Is there a gap in a weighted Motzkin chain?

Each site of an infinite chain has the states |0⟩, |u⟩, |d⟩, and H = Σhᵢ, where hᵢ acts on 2 consecutive sites as P₁ + P₂ + P₃ + P₄, with orthogonal projectors on
P₁: 2|0u⟩ − |u0⟩
P₂: 2|d0⟩ − |0d⟩
P₃: 2|00⟩ − 3|ud⟩
P₄: |du⟩
Bound Δ, the infimum of the positive spectrum over all finite defects and domain walls between zero-energy states.

All bounds are rounded outwards (lower ones down, upper ones up). The percentage width comes from the printed bounds, as does the percentage after “at least”, which is rounded down.

The moves conserve the count N(u) − N(d). Up to period 3, the repeating patterns on which no term acts are u and d.

Upper bounds. H maps a finite defect in such patterns only to other shapes and positions of it, and any positive level among these is at least Δ (z is the Bloch phase per step, tried at ±1). A search of hundreds of defects for low levels gave these examples:
- …ddd uuu… cannot move. On it H = 1.
- …uuu 0 uuu… only hops, in steps of 1. On it 5H = 5 − 2z − 2z⁻¹. At z = 1 this is 1/5.
- …uuu ddd… reaches more than 1000 shapes. Keeping 3, 10, 40, 200, 1000 of them, always adding the narrowest neighbour (widths up to 3, 4, 5, 6, 8), and minimizing ⟨H²⟩/⟨H⟩, which ignores zero modes, gives Δ ≤ 0.674, 0.339, 0.229, 0.161, 0.0427.

On 3 sites, h₁+h₂ splits the strings on which it acts into connected classes:
000 0ud u0d ud0: [[40,−30,0,−30], [−30,97,−26,0], [0,−26,26,−26], [−30,0,−26,97]]/65, eigenvalues 0, 33/65, 97/65, 2
00u 0u0 u00 uud udu (and 1 more with this spectrum): [[72,−26,0,0,−30], [−26,65,−26,0,0], [0,−26,33,−30,0], [0,0,−30,45,0], [−30,0,0,0,110]]/65, characteristic polynomial (x − 1)(4225x⁴ − 16900x³ + 20449x² − 7098x + 36), eigenvalues 0.00515, 0.587, 1, 1.41, …
0uu u0u uu0 (and 1 more with this spectrum): [[4,−2,0], [−2,5,−2], [0,−2,1]]/5, eigenvalues 0, 3/5, 7/5
0du d0u du0: [[6,−2,0], [−2,8,−2], [0,−2,6]]/5, eigenvalues 4/5, 6/5, 2
duu (and 1 more with this spectrum): 1

Lower bounds. Let εₘ be the least nonzero level of m consecutive terms with open ends. Terms more than 1 apart commute, so their products are ≥ 0, and ‖h‖ ≤ 1. Squaring the block and adding its translates, as Knabe did, then gives Δ ≥ (mεₘ − 1)/(m − 1), which no length below makes positive. More flexibly, a semidefinite program makes Σᵢⱼhᵢhⱼ/(m − |i − j|) − γΣhᵢ/m + Y⊗1 − 1⊗Y ≥ 0 on the block, where Y acts on the excited states of m − 1 terms, within each class of strings that they connect. Over all translates Y cancels and only distant products are missing, so H² ≥ γH and Δ ≥ γ.
m | largest matrix | εₘ ≥ | in the class of | unknowns in Y | γ | seconds
2 | 5 | 0.00514 | 00u | 4 | fails (≈ −0.91) | 0.02
3 | 12 | 0.00273 | 000u | 50 | fails (≈ −0.056) | 0.05
4 | 30 | 0.00294 | 000uu | 371 | 0.00175 | 0.2
5 | 76 | 0.00297 | 000uuu | 2625 | 0.00488 | 4
6 | 196 | 0.00297 | 000uuuu | – | not run | 0.2

What mattered at m = 4. Each version of that inequality is limited by a worst block state (uncertified), whose products at distance 0, 1, … add up to about the best γ, in units of its energy.
version | % of its energy in the leading parts of h | products by distance | γ
Y = 0 | P₃: 48, P₄: 34, P₁: 9, P₂: 9 | 1.000, −1.335, 0.016, 0.001 | none
no products beyond distance 1 | P₃: 49, P₄: 35, P₁: 8, P₂: 8 | 1.000, −1.261 | none
full | P₄: 40, P₃: 40, P₁: 10, P₂: 10 | 1.0000, −1.1523, 0.1494, 0.0047 | 0.00175

So 0.00488 ≤ Δ ≤ 0.0427, a width of 89% of the upper bound. The level ε₆ ≤ 0.00298, with 5, 25, 20, 20, 25, 5% of its energy on successive terms (averaged over its degenerate states), lies at least 38% below Δ: the ends put it inside the bulk gap.